Weighted Anderson clusters for the spin-3/2 Heisenberg comb

Each cell n ∈ ℤ has spins aₙ and bₙ of length 3/2 (ħ = 1), and

H = Σₙ [aₙ·aₙ₊₁ + aₙ·bₙ].

Bound the ground-state energy per cell, e, by sharing each coupling among its copies in a finite cluster, equally and then optimally.

Gaps and percentage ranges come from the printed, rounded bounds, and the ranges are rounded outwards (lower ends down, upper ends up).

If the translates of K add up to H, then e is at least K's lowest level. All bounds are verified and rounded outwards. On the consecutive sites a₁, b₁, a₂, equal shares give

K = a₁·a₂ + a₁·b₁.

For total spin 3/2, with a₁ + b₁ of length 0, 1, 2 or 3, the matrix is [[−15/4, −5√3/4, 0, 0], [−5√3/4, −13/4, −2√15/5, 0], [0, −2√15/5, −9/4, −3√35/20], [0, 0, −3√35/20, −3/4]]. The sectors of K begin at −4.5 for total spin ½ (2 multiplets), −6 for 3/2 (4), −3.5 for 5/2 (3), 0 for 7/2 (2) and 4.5 for 9/2 (1). So e ≥ −6.

On the consecutive sites a₁, b₁, a₂, b₂, a₃ (written a₁…a₃), equal shares give

K = (1/2) (a₁·a₂ + a₂·a₃ + a₁·b₁ + a₂·b₂).

The lowest sectors of K begin at −4.949 for total spin ½ (20 multiplets), −5.6764 for 3/2 (34), −5.277 for 5/2 (36) and −4.522 for 7/2 (30). So e ≥ −5.677.

The lowest multiplet has ⟨a₁·a₂⟩ = −2.41 and ⟨a₂·a₃⟩ = −2.82; ⟨a₁·b₁⟩ = −3.30 and ⟨a₂·b₂⟩ = −2.82. To first order, moving part of a positive coupling to a copy with a higher mean raises the level. Optimizing and rounding gives

K = 0.5 a₁·a₂ + 0.5 a₂·a₃ + 0.1 a₁·b₁ + 0.9 a₂·b₂.

The lowest sectors of K begin at −5.586 for total spin 3/2, −5.479 for 5/2, −5.315 for 7/2 and −5.083 for 9/2. So e ≥ −5.586. This cluster's −5.584 in the table below uses the shares before rounding.

Matrix-product states of bond dimension χ give e ≤ −5.189 (χ = 2), −5.340 (χ = 4), −5.373 (χ = 8), −5.383 (χ = 16), −5.385 (χ = 32) and −5.386 (χ = 48). For 6 of the 9 clusters tried, picked by their results, the table has the lower bound with equal shares, that level's total spin, and the bound with optimized shares. A gap is the distance to −5.386 as a fraction of |e| ≈ 5.386.

cluster | spins | states | equal shares | total spin | gap | optimized | gap | time
a₁b₁a₂ | 3 | 64 | −6 | 3/2 | 11% | −6 | 11% | 0.01 s
a₁…b₂ | 4 | 256 | −6 | 0 | 11% | −6 | 11% | 0.01 s
a₁…a₃ | 5 | 1024 | −5.677 | 3/2 | 5.4% | −5.584 | 3.7% | 0.07 s
a₁…b₃ | 6 | 4096 | −5.689 | 0 | 5.6% | −5.582 | 3.6% | 0.2 s
a₁…a₄ | 7 | 16384 | −5.591 | 3/2 | 3.8% | −5.518 | 2.5% | 0.5 s
b₁…b₄ | 7 | 16384 | −5.689 | 3/2 | 5.6% | −5.582 | 3.6% | 0.8 s

So −5.518 ≤ e ≤ −5.386. The lower bound comes from the row a₁…a₄, whose shares are listed below. Optimized, a₁…a₃ already beats the −5.591 of seven spins with equal shares. The cluster b₁…b₄, which cuts a₁·a₂, a₁·b₁ on the left and a₄·a₅ on the right, leaves an optimized gap of 0.196, which is 1.5 times the 0.132 of a₁…a₄, which cuts a₀·a₁ on the left and a₄·a₅, a₄·b₄ on the right. On a₁…b₃ optimizing gains 0.107. With the rest kept equal, reweighting aₙ·aₙ₊₁ alone recovers under 0.1% of the unrounded gain; aₙ·bₙ alone, over 99.9%.

On a₁…a₄, the rounded shares below, listed from left to right, prove e ≥ −5.518. At the optimum, some state of the lowest level gives all copies of a term one mean. The means are uncertified.

term | copies' means at equal shares | new shares | common mean at the optimum | trial state
aₙ·aₙ₊₁ | −2.47, −2.31, −2.85 | 0.33, 0.48, 0.19 | −2.507 | −2.378
aₙ·bₙ | −3.26, −3.02, −2.85 | 0.13, 0.5, 0.37 | −3.011 | −3.009

The classical energy is −4.5, so fluctuations deepen it by 19.6 to 22.7%. Linear spin-wave theory gives −5.3358, above [−5.518, −5.386].

With coupling J on aₙ·bₙ, the cluster a₁…a₃ has these rounded best shares. The upper bounds use χ ≤ 16.

J | equal-share bound | shares of aₙ·aₙ₊₁ | aₙ·bₙ | e ≥ | e ≤
0.25 | −3.559 | 0.5, 0.5 | 0, 0.25 | −3.482 | −3.320
0.5 | −4.214 | 0.5, 0.5 | 0, 0.5 | −4.12501 | −3.953
1.5 | −7.253 | 0.5, 0.5 | 0.25, 1.25 | −7.156 | −6.938
2 | −8.899 | 0.6, 0.4 | 0.4, 1.6 | −8.791 | −8.578